Replacing the long-range repulsion in a C₉H₉ radical with one square by a short-range lower bound

The molecule is C₉H₉, with the SMILES [CH2]C1=CC(C(=C)C=C)=C1. Its nine carbons, numbered in that order, have one π orbital each, and the nine bonds are 1–2–3–4–5–6, 7–8, 2–9, 4–9 and 5–7. The Hamiltonian is H = −t Σ hᵢⱼ + U Σ nᵢ↑nᵢ↓ + Σ Vᵢⱼ(nᵢ − 1)(nⱼ − 1), where hᵢⱼ = Σσ (c†ᵢσ cⱼσ + h.c.) hops along a bond. Here t = 2.4 eV and U = 11.26 eV. The geometry is idealized as flat, with bonds of 1.4 Å, regular rings, radial bonds from the rings and 120° angles in the chains; 3–4–5–7 and 4–5–7–8 are trans. The last sum has each pair of atoms once. At r Å apart, Vᵢⱼ is Ohno's form U/√(1 + (Ur/14.4)²) rounded to 0.01 eV, which at the shortest distances gives 7.59 eV at 1.40 Å, 6.11 eV at 1.98 Å and 5.25 eV at 2.425 Å.

E₀ is the lowest energy of this finite Pariser–Parr–Pople model with nine π electrons. How much of the repulsion can a short-range model keep, while staying below it as an operator?

Bounds are rounded outwards (lower ones down, upper ones up), and the uniform repulsion W is rounded down. Errors come from the printed numbers.

Up to one-body terms the repulsion is ½Σᵢⱼ Vᵢⱼnᵢnⱼ, with Vᵢᵢ = U. Some of its rows are:
atom 1: 11.26, 7.59, 4.99, 3.98, 2.91, 2.50, 2.50, 2.03, 4.99
atom 2: 7.59, 11.26, 7.59, 6.11, 3.98, 3.24, 3.24, 2.50, 7.59
atom 3: 4.99, 7.59, 11.26, 7.59, 4.99, 4.30, 3.60, 2.79, 6.11
atom 4: 3.98, 6.11, 7.59, 11.26, 7.59, 5.25, 5.25, 3.67, 7.59
atom 5: 2.91, 3.98, 4.99, 7.59, 11.26, 7.59, 7.59, 5.25, 4.99
atom 6: 2.50, 3.24, 4.30, 5.25, 7.59, 11.26, 5.25, 4.68, 3.60
atom 7: 2.50, 3.24, 3.60, 5.25, 7.59, 5.25, 11.26, 7.59, 4.30
atom 8: 2.03, 2.50, 2.79, 3.67, 5.25, 4.68, 7.59, 11.26, 3.08

Put xᵢ = nᵢ − 1, so that Σxᵢ = 0; all eigenvalues below are on such neutral vectors. If V − W is positive semidefinite on them, dropping ½x·(V − W)x can only lower the energy. This is Onsager's argument, and it leaves the repulsion W and a one-body potential. The simpler model's ground state, tried in the full H, also gives an upper bound. A uniform on-site W can be as large as V's least eigenvalue, 1.742 eV, whose charge pattern is (0.08, −0.33, 0.33, −0.54, 0.50, −0.20, −0.26, 0.09, 0.33). With W = 1.74 eV, the dropped term's mean in H's numerical ground state is spread over V's eigenvectors as follows.

eigenvalue v | ⟨x²⟩ along it | ½(v − 1.74)⟨x²⟩
1.742 | 0.6140 | 0.001
2.303 | 0.5792 | 0.163
3.163 | 0.5431 | 0.386
4.384 | 0.4547 | 0.601
5.159 | 0.3296 | 0.563
7.063 | 0.2114 | 0.563
9.243 | 0.1605 | 0.602
17.381 | 0.0429 | 0.335

A small semidefinite program then chooses, for each of three ranges, a W that is positive semidefinite on neutral vectors and makes that mean nearly least, and V − W ⪰ 0 is checked exactly after rounding. The table has each entry where some W isn't 0.

atom or pair | V | W on-site | W up to one bond | W up to two bonds
1 | 11.26 | 6.30 | 6.49 | 9.77
2 | 11.26 | 0.27 | 2.83 | 7.51
3 | 11.26 | 3.10 | 4.72 | 3.86
4 | 11.26 | 0.98 | 3.29 | 4.07
5 | 11.26 | 0.58 | 3.33 | 6.20
6 | 11.26 | 3.95 | 4.60 | 7.02
7 | 11.26 | 1.50 | 5.52 | 3.39
8 | 11.26 | 4.40 | 7.24 | 4.60
9 | 11.26 | 3.35 | 4.48 | 5.99
1–2 | 7.59 | 0 | 1.32 | 5.11
2–3 | 7.59 | 0 | 0.57 | 2.23
2–9 | 7.59 | 0 | 0.59 | 3.41
3–4 | 7.59 | 0 | 1.26 | 0.42
4–5 | 7.59 | 0 | 0.75 | 2.03
4–9 | 7.59 | 0 | 1.00 | 1.54
5–6 | 7.59 | 0 | 0.68 | 3.16
5–7 | 7.59 | 0 | 1.21 | 2.08
7–8 | 7.59 | 0 | 2.97 | 0.53
1–3 | 4.99 | 0 | 0 | 1.04
1–9 | 4.99 | 0 | 0 | 2.33
2–4 | 6.11 | 0 | 0 | 0.72
3–5 | 4.99 | 0 | 0 | −0.15
3–9 | 6.11 | 0 | 0 | 0.35
4–6 | 5.25 | 0 | 0 | 0.60
4–7 | 5.25 | 0 | 0 | 0.64
5–8 | 5.25 | 0 | 0 | 0.55
5–9 | 4.99 | 0 | 0 | 0.26
6–7 | 5.25 | 0 | 0 | 0.13

Each interacting model's energy is certified by Barta's inequality in Lieb's cone of spin-reflection-positive states, in about 0.05 s. The best determinant found gives −16.676 eV, which is 1.215 eV above the last row's upper bound. Errors are measured from that bound, as shares of this correlation energy.

W | largest eigenvalue of V − W | dropped term's mean in H's state | Σ⟨nᵢ↑nᵢ↓⟩ in the simpler model | E₀ ≥ | E₀ ≤ | lower bound's error
none (Hartree) | 17.38 | 5.769 | 2.12 | −25.177 | −16.135 | 600%
uniform on-site | 15.64 | 3.214 | 1.84 | −21.725 | −17.109 | 316%
on-site | 14.78 | 2.107 | 1.65 | −20.350 | −17.451 | 202%
up to one bond | 10.52 | 0.869 | 1.55 | −18.845 | −17.789 | 79%
up to two bonds | 8.55 | 0.431 | 1.50 | −18.352 | −17.856 | 38%
all of V | 0.00 | 0.000 | 1.47 | −17.892 | −17.891 | –

Cutting V off in the fluctuations x, while keeping the one-body potential, isn't safe. Taking U alone or U and the bonds' Vᵢⱼ as W leaves least eigenvalues of −9.52 and −9.69 eV in V − W, and gives energies of about −10.474 and −23.523 eV, the first of which is above E₀.